An exciton in a polarizable monolayer in a magnetic field

The Rytova–Keldysh attraction with screening length r₀ = 10 is v = ∫₀^∞ e^(−t) dt/√(r² + 100t²). In excitonic units the relative motion in the continuum plane has H = −½∇² + V, with V = −v + 0.005r² for equal masses and zero pseudomomentum in a field B = 0.2. Enclose E, the lowest level with angular momentum m = 2.

Bounds are rounded outwards (lower ones down, upper ones up), and coefficients so as to lower each tangent and raise the parabola. Gaps and percentages come from the printed numbers.

On radial functions, with measure r dr, H = −½(d²/dr² + (1/r)d/dr) + 2/r² + V. Near 0, v ≈ 0.1 ln(11.23/r) + 0.01r, and far out v ≈ 1/r − 100/r³. Since V ≥ −1/r, the Coulomb level with no nodes, n = 5/2, gives E ≥ −1²/(2·2.5²) = −2/25. V is convex in 1/r, so it lies above its tangent at r = 4.7, 0.2794 − 1.372/r. Hence E ≥ 0.2794 − 1.372²/(2·2.5²) ≥ 0.1288. V is concave in r², so it lies below the parabola −0.1501 + 0.006274r² that touches at r = 5.2. Its frequency is ω = √0.012548, so E ≤ −0.1501 + 3ω ≤ 0.186.

The positive function ψ = r² (r + 59)^(395.3) exp(−6.744r) has
  Hψ/ψ = V − 22.740768 + 0.11/r + 2682.6532/(r + 59) − 77933.395/(r + 59)².
Interval arithmetic shows that this exceeds 0.176 everywhere, so by Barta's theorem E does too.
Some values, each from the unrounded v:
r | r·v | V | tangent | parabola | Hψ/ψ
0.1 | 0.0473 | −0.473 | −13.4 | −0.150 | 0.965
0.5 | 0.158 | −0.315 | −2.46 | −0.149 | 0.238
1 | 0.251 | −0.246 | −1.09 | −0.144 | 0.186
2 | 0.379 | −0.170 | −0.407 | −0.125 | 0.178
4 | 0.538 | −0.0545 | −0.0636 | −0.0497 | 0.179
5 | 0.592 | 0.00655 | 0.00500 | 0.00675 | 0.178
7 | 0.673 | 0.149 | 0.0834 | 0.157 | 0.179
10 | 0.755 | 0.425 | 0.142 | 0.477 | 0.205
20 | 0.881 | 1.96 | 0.211 | 2.36 | 0.691

Temple's E ≥ ⟨H⟩ − variance/(ρ − ⟨H⟩) needs a floor ρ under all but one level of m = 2. The tangent at r = 5.8, with n = 7/2, gives 0.4628 − 2.338²/(2·3.5²) ≥ 0.2396. Counting nodes in a staircase below V gives ρ = 0.382. The trial φ = r² (1 + 0.73r)exp(−0.73r) has Hφ = r² (1.5987 − 0.1945085r)exp(−0.73r) + Vφ, so ⟨H⟩ ≈ 0.15987 − 0.12265 + 0.15200 = 0.18922, the first term being kinetic, with variance 0.00492. Subtracting 0.00492/0.193 gives E ≥ 0.163.

Lehmann's and Ritz's bounds from r² (1 + αr)exp(−αr), with a geometric sequence of α chosen afresh in each row. The moments (uncertified) are Ritz's, and the variance is that of the mixture with the highest Temple bound. Gaps are relative to the last ⟨v⟩.
functions | first α | ratio | ⟨r⟩ | ⟨v⟩ | variance | lower | upper | gap/⟨v⟩ | seconds, given the α
1 | 0.73 | – | 5.17 | 0.123 | 0.0049 | 0.163 | 0.190 | 0.22 | 0.006
2 | 0.88 | 1.2 | 5.02 | 0.123 | 0.0014 | 0.1745 | 0.1813 | 0.055 | 0.01
3 | 1 | 1.2 | 4.96 | 0.124 | 6.1e-4 | 0.1769 | 0.1794 | 0.020 | 0.01
5 | 0.6 | 1.2 | 4.94 | 0.124 | 1.2e-4 | 0.17818 | 0.17866 | 0.0039 | 0.01
8 | 0.7 | 1.2 | 4.95 | 0.124 | 6.1e-6 | 0.178548 | 0.178572 | 1.9e-4 | 0.02
12 | 0.6 | 1.2 | 4.95 | 0.124 | 3.5e-7 | 0.1785671 | 0.1785688 | 1.4e-5 | 0.03
17 | 0.5 | 1.2 | 4.95 | 0.124 | 6.7e-8 | 0.17856832 | 0.17856863 | 2.5e-6 | 0.04

So 0.17856832 ≤ E ≤ 0.17856863. Half of the variance comes from r < 8.6 with one function, and from r < 15 with 17. Relative to ⟨v⟩, the earlier lower bounds fall short of the best upper one by 209% (Coulomb), 40% (tangent) and 2.1% (Barta).

Varying r₀:
r₀ | tangent | parabola | lower | upper
3.5 | 0.0756 | 0.1398 | 0.12358 | 0.12359
7 | 0.1099 | 0.1693 | 0.15939 | 0.15941
10 | 0.1288 | 0.186 | 0.17856 | 0.17857
14 | 0.1461 | 0.2017 | 0.19609 | 0.19611
28 | 0.1768 | 0.2313 | 0.22825 | 0.22827